Four estimates tested against bounds for a lattice exciton on a triangle with a tail

The bonds ⟨ij⟩ are 1–2, 1–3, 2–3, 3–4. An electron hops with amplitude −t and a hole with −t′. They have energy U on the same site and V on bonded sites. On which side of the lowest eigenvalue E₀ do the usual estimates from three moments of a state φ fall?
  (a) t = 2; t′ = 2; U = −2; V = −1; φ is built from a configuration of lowest energy
  (b) t = 1 on 3–4 and 2 elsewhere; t′ = 4 on 1–2, 3–4 and 3 elsewhere; U = −6; V = −1; φ is built from a configuration of lowest energy

Bounds are rounded outwards (lower ones down, upper ones up), while estimates and Ritz values are rounded to the nearest. Percentages come from the rounded numbers as printed.

(a) Let ψ depend on the particles' sites, in the order named. No off-diagonal element is positive, so by Perron–Frobenius some ground state is nonnegative and has every symmetry. Up to the site permutation (1 2), the amplitudes (with their weights) are ψ₁ on [1,1] (2), ψ₂ on [1,2] (2), ψ₃ on [1,3] (2), ψ₄ on [1,4] (2), ψ₅ on [3,1] (2), ψ₆ on [3,3] (1), ψ₇ on [3,4] (1), ψ₈ on [4,1] (2), ψ₉ on [4,3] (1), ψ₁₀ on [4,4] (1). The weight w counts the configurations that share an amplitude. H is symmetric for the squared norm Σ wψ², and ⟨H⟩ = Σ wψ(Hψ)/Σ wψ². On the amplitudes, H acts as
  (Hψ)₁ = −2ψ₁ − 4ψ₂ − 2ψ₃ − 2ψ₅
  (Hψ)₂ = −4ψ₁ − ψ₂ − 2ψ₃ − 2ψ₅
  (Hψ)₃ = −2ψ₁ − 2ψ₂ − 3ψ₃ − 2ψ₄ − 2ψ₆
  (Hψ)₄ = −2ψ₃ − 2ψ₄ − 2ψ₇
  (Hψ)₅ = −2ψ₁ − 2ψ₂ − 3ψ₅ − 2ψ₆ − 2ψ₈
  (Hψ)₆ = −4ψ₃ − 4ψ₅ − 2ψ₆ − 2ψ₇ − 2ψ₉
  (Hψ)₇ = −4ψ₄ − 2ψ₆ − ψ₇ − 2ψ₁₀
  (Hψ)₈ = −2ψ₅ − 2ψ₈ − 2ψ₉
  (Hψ)₉ = −2ψ₆ − 4ψ₈ − ψ₉ − 2ψ₁₀
  (Hψ)₁₀ = −2ψ₇ − 2ψ₉ − 2ψ₁₀

φ = (1, 0, 0, 0, 0, 0, 0, 0, 0, 0) has Hφ = (−2, −4, −2, 0, −2, 0, 0, 0, 0, 0) and H²φ = (28, 20, 18, 4, 18, 16, 0, 4, 0, 0). Its means of H, H² and H³ are −4/2, 56/2, −416/2, so its energy is η = −2, with variance σ² = 24 and third central moment κ = −56. In the span of φ and Hφ, the Ritz values are η + y ± √(y² + σ²) with y = κ/(2σ²), here −19/6 ± √(49/36 + 24) ≈ −8.203, 1.869, and φ's squared overlap with the lower state is p = [1 + y/√(y² + σ²)]/2 ≈ 0.384.

For any positive ψ, the lowest level is a weighted average of the entry-by-entry ratios Hψ/ψ, as the overlap of ψ with that nonnegative ground state shows. So the least ratio is a lower bound (Barta), while ⟨H⟩ is an upper bound. ψ = (13, 12, 14, 6, 14, 18, 8, 6, 8, 4) gives Hψ = (−130, −120, −140, −56, −140, −180, −76, −56, −76, −40), with ratios of about −10, −10, −10, −9.33, −10, −10, −9.5, −9.33, −9.5, −10. The least gives E₀ ≥ −10, and ⟨H⟩ = (−3380 − 2880 − 3920 − 672 − 3920 − 3240 − 608 − 672 − 608 − 160)/(338 + 288 + 392 + 72 + 392 + 324 + 64 + 72 + 64 + 16) ≤ −9.9208.

Hence −10 ≤ E₀ ≤ −9.9208, a gap of 1.0% of the trial energy's depth below the best unsymmetrized configuration (at −2). Numerically (uncertified) E₀ ≈ −9.9284, so the lower bound has 90% of the slack.

Set against that enclosure, the estimates from φ (with the Ritz values and p unrounded) are
  Weinstein, η − σ: −6.899, above E₀
  Temple, η − σ²/(β − η) with the upper Ritz value for β: −8.203, above E₀
  Davidson, which multiplies the lower Ritz value's gain on η by 2 − p: −12.022, below E₀
  connected moments, η − σ⁴/κ: 8.286, above E₀
Temple's formula has returned the lower Ritz value, an upper bound: it needs a β that is at most the second level. Weinstein's interval η ± σ always holds some level, but here not the lowest.

(b) Now
  (Hψ)₁ = −6ψ₁ − 6ψ₂ − 3ψ₃ − 2ψ₅
  (Hψ)₂ = −6ψ₁ − ψ₂ − 3ψ₃ − 2ψ₅
  (Hψ)₃ = −3ψ₁ − 3ψ₂ − 3ψ₃ − 4ψ₄ − 2ψ₆
  (Hψ)₄ = −4ψ₃ − 2ψ₄ − 2ψ₇
  (Hψ)₅ = −2ψ₁ − 2ψ₂ − 5ψ₅ − 3ψ₆ − ψ₈
  (Hψ)₆ = −4ψ₃ − 6ψ₅ − 6ψ₆ − 4ψ₇ − ψ₉
  (Hψ)₇ = −4ψ₄ − 4ψ₆ − ψ₇ − ψ₁₀
  (Hψ)₈ = −ψ₅ − 4ψ₈ − 3ψ₉
  (Hψ)₉ = −ψ₆ − 6ψ₈ − ψ₉ − 4ψ₁₀
  (Hψ)₁₀ = −ψ₇ − 4ψ₉ − 6ψ₁₀

φ = (1, 0, 0, 0, 0, 0, 0, 0, 0, 0) has Hφ = (−6, −6, −3, 0, −2, 0, 0, 0, 0, 0) and H²φ = (85, 55, 45, 12, 34, 24, 0, 2, 0, 0). Its means of H, H² and H³ are −12/2, 170/2, −2086/2, so η = −6, with σ² = 49 and κ = 55. The Ritz values are −533/98 ± √(3025/9604 + 49) ≈ −12.461, 1.584, and p ≈ 0.540.

ψ = (51, 38, 40, 17, 39, 60, 24, 7, 11, 9) gives Hψ = (−732, −542, −575, −242, −560, −861, −341, −100, −149, −122), with ratios of about −14.35, −14.26, −14.375, −14.24, −14.36, −14.35, −14.21, −14.29, −13.55, −13.56. The least gives E₀ ≥ −115/8 = −14.375, and ⟨H⟩ = (−74664 − 41192 − 46000 − 8228 − 43680 − 51660 − 8184 − 1400 − 1639 − 1098)/(5202 + 2888 + 3200 + 578 + 3042 + 3600 + 576 + 98 + 121 + 81) ≤ −14.3270.

Hence −14.375 ≤ E₀ ≤ −14.3270, a gap of 0.58% of the trial energy's depth below the best unsymmetrized configuration (at −6). Numerically E₀ ≈ −14.3284, so the lower bound has 97% of the slack.

Set against that enclosure, the estimates from φ (with the Ritz values and p unrounded) are
  Weinstein: −13.000, above E₀
  Temple: −12.461, above E₀
  Davidson: −15.434, below E₀
  connected moments: −49.655, below E₀